Lower bounds from smaller clusters, for charges (−2, −2, −1, +3, +2) of masses (10, 5, 1.5, 1, 1) in a plane

Five point charges move in a continuous plane, with H = Σ pᵢ²/2mᵢ + Σᵢ<ⱼ qᵢqⱼ/rᵢⱼ and ħ = 1. Particles 1 to 5 have charges −2, −2, −1, +3, +2 and masses 10, 5, 1.5, 1, 1. E is the bottom of the spectrum, at zero total momentum. Labels such as 14 name groups of particles. Bound E by splitting H.

Bounds are rounded outwards (lower ones down, upper ones up). Gaps, and percentages of them, come from the printed numbers.

If H is split into pieces, E is at least the sum of their ground energies. An attraction −g/r with kinetic energy νk²/2, where the momentum k is conjugate to the separation, has the ground energy −2g²/ν. An isolated pair has ν = 1/mᵢ + 1/mⱼ:
attracting pairs | g | ν | energy alone
14 | 6 | 1.1 | −65.45
15 | 4 | 1.1 | −29.09
24 | 6 | 1.2 | −60
25 | 4 | 1.2 | −80/3
34 | 3 | 5/3 | −10.8
35 | 2 | 5/3 | −4.8

Drop the repulsions (12, 13, 23, 45) and divide each particle's kinetic energy equally among its attractions. Rounded down, the pairs get ν₁₄ = ν₁₅ = 0.3833; ν₂₄ = ν₂₅ = 13/30; ν₃₄ = ν₃₅ = 2/3, so E ≥ −2[36/0.3833 + 16/0.3833 + 36/(13/30) + 16/(13/30) + 9/(2/3) + 4/(2/3)] ≥ −550.33. Better, particle 1 gives all to 14; 2 gives all to 24; 3 gives 0.6 to 34 and 0.4 to 35; 4 gives 0.55 to 14 and 0.45 to 24; 5 gives 0.5 to 15 and 0.5 to 25. Then ν₁₄ = ν₂₄ = 0.65; ν₁₅ = ν₂₅ = 0.5; ν₃₄ = 0.4; ν₃₅ = 4/15, and E ≥ −2[2 × 36/0.65 + 2 × 16/0.5 + 9/0.4 + 4/(4/15)] ≥ −424.54.

At zero total momentum p₁ can be eliminated, and any combination Σcₙpₙ with cⱼ − cᵢ = 1 (and c₁ = 0) is conjugate to the separation of i and j. A semidefinite program picks
k₁₄ = 0.341p₂ + 0.274p₃ + p₄ + 0.187p₅, ν₁₄ = 0.767
k₁₅ = 0.212p₂ + 0.211p₃ + 0.117p₄ + p₅, ν₁₅ = 0.644
k₂₄ = −0.407p₂ − 0.031p₃ + 0.593p₄ − 0.135p₅, ν₂₄ = 0.809
k₂₅ = −0.267p₂ + 0.015p₃ − 0.09p₄ + 0.733p₅, ν₂₅ = 0.668
k₃₄ = 0.01p₂ − 0.79p₃ + 0.21p₄ − 0.043p₅, ν₃₄ = 0.712
k₃₅ = 0.007p₂ − 0.68p₃ − 0.022p₄ + 0.32p₅, ν₃₅ = 0.506
To three decimals, Σνk² is 0.3p₂² + 0.766p₃² + 1.097p₄² + 1.098p₅² + 0.2p₂·p₃ + 0.199p₂·p₄ + 0.2p₂·p₅ + 0.199p₃·p₄ + 0.2p₃·p₅ + 0.2p₄·p₅, and twice the kinetic energy is 0.3p₂² + 0.767p₃² + 1.1p₄² + 1.1p₅² + 0.2p₂·p₃ + 0.2p₂·p₄ + 0.2p₂·p₅ + 0.2p₃·p₄ + 0.2p₃·p₅ + 0.2p₄·p₅. Unrounded, the latter minus the former is positive semidefinite. So E ≥ −2[36/0.767 + 16/0.644 + 36/0.809 + 16/0.668 + 9/0.712 + 4/0.506] ≥ −321.56.

A triple can also keep part of a repulsion. Each takes a positive part of the kinetic form, which fixes its three ν (rounded here, with their shares of the isolated values; the rest of each is spent in triples that lack that pair). Its energy is at least inf (hφ)/φ for its Hamiltonian h and any φ > 0 (Barta). Here log φ is a polynomial of 255 terms in compactified distances, and Bernstein expansions verify the infimum. With optimized shares:
145: potential −2.16/r₁₄ − 2.84/r₁₅ + 3.06/r₄₅, with ν₁₄ = 0.2986 (27%), ν₁₅ = 0.5039 (46%), ν₄₅ = 0.3429 (17%). Its pair 15 alone would have −32.01, and the triple is above −32.538.
245: potential −2.1/r₂₄ − 2.68/r₂₅ + 2.94/r₄₅, with ν₂₄ = 0.3239 (27%), ν₂₅ = 0.5016 (42%), ν₄₅ = 0.2043 (10%). Its pair 25 alone would have −28.64, and the triple is above −29.139.
124: potential −3.12/r₁₄ − 3.36/r₂₄ + 3.48/r₁₂, with ν₁₄ = 0.5750 (52%), ν₂₄ = 0.6415 (53%), ν₁₂ = 0.0341 (11%). Its pair 24 alone would have −35.20, and the triple is above −42.748.
134: potential −0.72/r₁₄ − 1.71/r₃₄ + 1.34/r₁₃, with ν₁₄ = 0.1240 (11%), ν₃₄ = 0.5572 (33%), ν₁₃ = 0.1940 (25%). Its pair 34 alone would have −10.50, and the triple is above −10.699.
234: potential −0.54/r₂₄ − 1.29/r₃₄ + 1.04/r₂₃, with ν₂₄ = 0.09095 (7.6%), ν₃₄ = 0.43148 (26%), ν₂₃ = 0.16164 (19%). Its pair 34 alone would have −7.713, and the triple is above −7.865.
125: potential −0.76/r₁₅ − 0.76/r₂₅ + 0.52/r₁₂, with ν₁₅ = 0.2243 (20%), ν₂₅ = 0.2341 (20%), ν₁₂ = 0.0048 (1.6%). Its pair 15 alone would have −5.150, and the triple is above −8.725, by a smaller φ of 71 terms.
135: potential −0.4/r₁₅ − 0.86/r₃₅ + 0.66/r₁₃, with ν₁₅ = 0.09651 (8.8%), ν₃₅ = 0.32336 (19%), ν₁₃ = 0.08369 (11%). Its pair 35 alone would have −4.574, and the triple is above −4.659.
235: potential −0.56/r₂₅ − 1.14/r₃₅ + 0.96/r₂₃, with ν₂₅ = 0.1336 (11%), ν₃₅ = 0.4306 (26%), ν₂₃ = 0.1024 (12%). Its pair 35 alone would have −6.036, and the triple is above −6.159.
No attraction goes to 345. So E ≥ −32.538 − 29.139 − 42.748 − 10.699 − 7.865 − 8.725 − 4.659 − 6.159 ≥ −142.54.

From above, 300 correlated Gaussians give E ≤ −110.37, in ball arithmetic. Relative to that energy:
pieces | E ≥ | gap | seconds
pairs, equal shares | −550.33 | 399% | –
pairs, tuned shares | −424.54 | 285% | –
pairs, mixed momenta | −321.56 | 191% | 0.05
triples | −142.54 | 29% | 430
Thus −142.54 ≤ E ≤ −110.37, from the row for triples. Triples close 85% of the gap that pairs leave.

The rest is uncertified. The triples' own trial energies add up to −140.15, so up to about 7.4% of their gap comes from bounding them, and the rest from the splitting. With the repulsions dropped, the best triples would give about −301. In the Gaussian state the repulsion is 42.0 (12), 7.96 (13), 7.76 (23) and 44.3 (45), or 48% of the pairs' gap of 211.19. Each triple's mean in that state exceeds its bound. The last column is the loss, relative to |E|, of the best splitting without that triple and its copies.
triple | mean | excess, over all copies | loss without it
145 | −24.953 | 7.585 | 13%
245 | −21.302 | 7.837 | 12%
124 | −37.634 | 5.114 | 39%
134 | −7.962 | 2.737 | 1.8%
234 | −5.498 | 2.367 | 0.98%
125 | −5.844 | 2.881 | 0.96%
135 | −3.120 | 1.539 | under 0.5%
235 | −4.056 | 2.103 | 0.81%

The relaxations' optimal ⟨1/r⟩, beside the Gaussian state's:
pairs | coupling | pairs' optimum | triples' optimum | Gaussians
12 | +4 | dropped | 7.9 | 10.5
13 | +2 | dropped | 4.2 | 3.98
14 | −6 | 31.3 | 18 | 19.0
15 | −4 | 24.8 | 14 | 10.7
23 | +2 | dropped | 3.9 | 3.88
24 | −6 | 29.7 | 17 | 17.0
25 | −4 | 24.0 | 13 | 10.6
34 | −3 | 16.9 | 8.0 | 4.29
35 | −2 | 15.8 | 7.3 | 4.33
45 | +6 | dropped | 4.7 | 7.38